An entropy bound for a polygonal well

(a) A particle in the plane has H = −∇² + N (ħ²/2m = 1), where N = max[3y − x, −3x − 3y, 2x − y, 3x + y]. Enclose its lowest energy E₀.
(b) As in (a), with N = max[−3x − 3y, 3x − y, 3x + y, 3y − x].
(c) As in (a), with N = max[−3x − 3y, 4x − y, 3x + y, 3y − x].

Bounds are rounded outwards (lower ones down, upper ones up). Percentage gaps come from the rounded numbers as printed.

(a) Cut the polygon N ≤ 1 into triangles from the origin. The polygon's sides are
  3y − x = 1 from (1/5, 2/5) to (−1/2, 1/6): area 7/60, |∇N|² = 10
  −3x − 3y = 1 from (−1/2, 1/6) to (2/9, −5/9): area 13/108, |∇N|² = 18
  2x − y = 1 from (2/9, −5/9) to (2/5, −1/5): area 4/45, |∇N|² = 5
  3x + y = 1 from (2/5, −1/5) to (1/5, 2/5): area 1/10, |∇N|² = 10
So its area is A = 7/60 + 13/108 + 4/45 + 1/10 = 23/54, and |∇N|² has the mean μ = (7/6 + 13/6 + 4/9 + 1)/(23/54) = 258/23.

The logarithmic Sobolev inequality and Gibbs's principle give βE₀ ≥ 2 + ln(πβ/Z) for every β > 0, where Z = ∫exp(−βN) = 2A/β². The best β makes the right side 3. The logarithmic Sobolev bound is E₀ ≥ 3(π/(2eA))^(1/3) = 3(27π/(23e))^(1/3) > 3.32.

The state exp(−aN²/2) has the energy μa + √(π/(4a)). The best width of the trial state gives E₀ ≤ 3(πμ/16)^(1/3) = 3(129π/184)^(1/3) < 3.91.

So 3.32 ≤ E₀ ≤ 3.91, a gap of 15% of the upper bound. A grid gives about 3.49 (uncertified).

(b) The polygon's sides are
  −3x − 3y = 1 from (−1/2, 1/6) to (1/6, −1/2): area 1/9, |∇N|² = 18
  3x − y = 1 from (1/6, −1/2) to (1/3, 0): area 1/12, |∇N|² = 10
  3x + y = 1 from (1/3, 0) to (1/5, 2/5): area 1/15, |∇N|² = 10
  3y − x = 1 from (1/5, 2/5) to (−1/2, 1/6): area 7/60, |∇N|² = 10
So its area is A = 1/9 + 1/12 + 1/15 + 7/60 = 17/45, and |∇N|² has the mean μ = (2 + 5/6 + 2/3 + 7/6)/(17/45) = 210/17.

The logarithmic Sobolev bound is E₀ ≥ 3(π/(2eA))^(1/3) = 3(45π/(34e))^(1/3) > 3.45.

The best width of the trial state gives E₀ ≤ 3(πμ/16)^(1/3) = 3(105π/136)^(1/3) < 4.04.

So 3.45 ≤ E₀ ≤ 4.04, a gap of 15% of the upper bound. A grid gives about 3.60 (uncertified).

(c) The polygon's sides are
  −3x − 3y = 1 from (−1/2, 1/6) to (2/15, −7/15): area 19/180, |∇N|² = 18
  4x − y = 1 from (2/15, −7/15) to (2/7, 1/7): area 8/105, |∇N|² = 17
  3x + y = 1 from (2/7, 1/7) to (1/5, 2/5): area 3/70, |∇N|² = 10
  3y − x = 1 from (1/5, 2/5) to (−1/2, 1/6): area 7/60, |∇N|² = 10
So its area is A = 19/180 + 8/105 + 3/70 + 7/60 = 43/126, and |∇N|² has the mean μ = (19/10 + 136/105 + 3/7 + 7/6)/(43/126) = 3018/215.

The logarithmic Sobolev bound is E₀ ≥ 3(π/(2eA))^(1/3) = 3(63π/(43e))^(1/3) > 3.57.

The best width of the trial state gives E₀ ≤ 3(πμ/16)^(1/3) = 3(1509π/1720)^(1/3) < 4.21.

So 3.57 ≤ E₀ ≤ 4.21, a gap of 15% of the upper bound. A grid gives about 3.74 (uncertified).